SU(2) electrons at fillings 2/5, 4/5 and 3/2 of a Landau level that is 90% n = 1 and 10% n = 0, with Rytova–Keldysh screening

Electrons with two degenerate flavours on the infinite plane are confined to a Landau level that is 90% n = 1 and 10% n = 0, with ν particles per flux quantum. Lengths are in magnetic lengths ℓ, and energies in e²/ℓ. The sheet is polarizable, with screening length 0.8. The pair potential is v(r) = ∫₀^∞ exp(−z) dz/√(r² + 0.64z²), with transform v̂(k) = 2π/(k(1 + 0.8k)). The level's form factor is F = 1 − (9/20)x, with x = k². We bound ε, the least interaction energy per particle less the uniform mean field, over all flavour states, in this projected model.

Bounds are rounded outwards: lower ones and their terms down, and upper ones (the trial states' energies) up. Gaps and percentages come from the printed numbers.

The guiding centres Rⱼ have a structure factor s = ⟨|Σⱼ exp(ik·Rⱼ)|²⟩/N ≥ 0, averaged over angles and without the mean density's peak. Write x = k² and [f] = ∫s f exp(−x/2) dx. A particle has on average aₘ = 2ν − 2(−1)ᵐ + [Lₘ] ≥ 0 partners of relative angular momentum m, with Laguerre's Lₘ(x). Swapping a pair's flavours gives −(−1)ᵐ, so the SU(2) generators' structure factor, also nonnegative, has moments [Lₘ]′ = 3 − (3/2)aₘ for even m and −3 + (1/2)aₘ for odd m. Pairs of holes can't be negative in number either, so aₘ ≥ 12 − 12/ν for odd m and 4 − 4/ν for even m. With U = (1 − (9/20)x)² v̂/(4π), ε = ε₀ + [U]/2, where ε₀ = −½∫U exp(−x/2) dx = −0.29794, rounded down. Since s ≥ 0, any W ≤ U has [W] ≤ [U], and any Y ≥ 0 has [Y] ≥ 0. A certificate is a W whose moment the constraints bound from below. Interval arithmetic proves each inequality for all x > 0.

ν = 2/5.
W = 0.02075L₀ + 0.0226L₂ + 0.0038L₃ = 0.04715 − 0.0566x + 0.034x²/2 − 0.0038x³/6 ≤ U
Y = 0.0001L₀ ≥ 0

x | 0.5 | 1 | 2.6 | 4 | 7 | 10.1 | 15
U | 0.2713 | 0.0840 | 0.0039 | 0.0615 | 0.2803 | 0.5581 | 1.041
W | 0.0230 | 0.0069 | 0.0038 | 0.0522 | 0.2667 | 0.5571 | 0.8857
Y | 0.0001 | 0.0001 | 0.0001 | 0.0001 | 0.0001 | 0.0001 | 0.0001

So [W] − [Y]′ = 0.0788 − 0.0943ν + 0.0209a₀ + 0.0226a₂ + 0.0038a₃, and ε ≥ −0.29794 + 0.02054 = −0.27740.

ν = 4/5.
W = 0.01271L₀ − 0.00001L₁ + 0.013355L₂ − 0.000005L₃ − 0.00003L₄ + 0.000225L₅ = 0.026245 − 0.02769x + 0.01541x²/2 − 0.002125x³/6 + 0.001095x⁴/24 − 0.000225x⁵/120 ≤ U
Y = 0.00002L₀ − 0.00002L₁ + 0.00001L₂ − 0.00001L₃ + 0.00002L₄ − 0.00001L₅ = 0.00001 + 0.00003x³/6 − 0.00003x⁴/24 + 0.00001x⁵/120 ≥ 0

x | 0.5 | 0.9 | 2.3 | 4 | 7.1 | 10 | 15.3
U | 0.2713 | 0.1061 | 0.0002 | 0.0615 | 0.2887 | 0.5487 | 1.072
W | 0.0143 | 0.0073 | 0.0002 | 0.0259 | 0.1734 | 0.4344 | 1.066
Y | 0.00001 | 0.00001 | 0.00004 | 0.0001 | 0.0001 | 0.0008 | 0.0193

So [W] − [Y]′ = 0.05138 − 0.05249ν + 0.01274a₀ + 0.01337a₂ + 0.00023a₅, and ε ≥ −0.29794 + 0.00469 = −0.29325.

ν = 3/2.
W = 0.0203L₀ + 0.0218L₂ + 0.0033L₃ = 0.0454 − 0.0535x + 0.0317x²/2 − 0.0033x³/6 ≤ U

x | 0.5 | 1 | 2.5 | 4 | 7 | 10.9 | 15
U | 0.2713 | 0.0840 | 0.0022 | 0.0615 | 0.2803 | 0.6342 | 1.041
W | 0.0225 | 0.0072 | 0.0021 | 0.0498 | 0.2589 | 0.6331 | 0.9529

So [W] ≥ 0.01073 + 0.0203(a₀ − 4/3) + 0.0218(a₂ − 4/3) + 0.0033(a₃ − 4), and ε ≥ −0.29794 + 0.00536 = −0.29258.

Upper bounds come from Hartree–Fock states with full flavours and one partly filled. Uniform occupation f of a flavour gives its particles fε₀.

State | ν = 2/5 | ν = 4/5 | ν = 3/2
uniform occupation | −0.1191 | −0.2383 | −0.2482
stripes | −0.2400 (period 4.9) | −0.2744 (period 5.5) | −0.2821 (period 4.9)
triangular Wigner crystal | −0.2482 | −0.2819 (of holes) | −0.2827
triangular crystal of 2-particle bubbles | −0.2472 | −0.2707 (of holes) | −0.2837
triangular crystal of 3-particle bubbles | −0.2320 | – | −0.2819

Optimized lower bounds follow, first from the pair constraints up to a given m, and last with one group of them left out.

Constraints | ν = 2/5 | ν = 4/5 | ν = 3/2 | Time
s ≥ 0 alone | −0.2980 | −0.2980 | −0.2980 | –
m ≤ 1 | −0.2980 | −0.2980 | −0.2980 | 0.04 s
m ≤ 3 | −0.2772 | −0.2940 | −0.2926 | 0.06 s
m ≤ 5 | −0.2772 | −0.2932 | −0.2926 | 0.08 s
m ≤ 7 | −0.2772 | −0.2932 | −0.2926 | 0.09 s
m ≤ 11 | −0.2770 | −0.2931 | −0.2926 | 0.2 s
m ≤ 15 | −0.2770 | −0.2931 | −0.2926 | 0.2 s
m ≤ 19 | −0.2770 | −0.2930 | −0.2926 | 0.3 s
m ≤ 19 without aₘ ≥ 0 | −0.2980 | −0.2980 | −0.2926 | –
m ≤ 19 without the flavour channel | −0.2770 | −0.2931 | −0.2926 | –
m ≤ 19 without hole pairs | – | – | −0.2980 | –

With gaps relative to the best trial energy:
At ν = 2/5, −0.2770 ≤ ε ≤ −0.2482 (12%); at maximal polarization, the pair constraints of the one partly filled flavour give ε ≥ −0.2762.
At ν = 4/5, −0.2930 ≤ ε ≤ −0.2819 (3.9%); at maximal polarization, the pair constraints of the one partly filled flavour give ε ≥ −0.2859.
At ν = 3/2, −0.29258 ≤ ε ≤ −0.2837 (3.1%); at maximal polarization, the pair constraints of the one partly filled flavour give ε ≥ −0.2920.

The first amplitudes at the relaxations' optima are uncertified, and 0 means under 0.0005.

m | 0 | 1 | 2 | 3 | 4 | 5 | 6 | 7
pseudopotential Vₘ | 0.486 | 0.383 | 0.348 | 0.285 | 0.247 | 0.221 | 0.202 | 0.188
ν = 2/5: aₘ with pair constraints | 0 | 0.44 | 0 | 0 | 0.90 | 5.49 | 0 | 0
in the best trial state | 0 | 0.59 | 0 | 2.01 | 0 | 2.12 | 0 | 1.28
ν = 4/5: aₘ with pair constraints | 0 | 2.96 | 0 | 1.20 | 4.04 | 0.48 | 0.16 | 4.65
in the best trial state | 0 | 3.00 | 0 | 3.04 | 0 | 3.18 | 0 | 3.35
ν = 3/2: aₘ with pair constraints | 1.33 | 4.37 | 1.33 | 4.00 | 2.00 | 5.54 | 1.33 | 4.00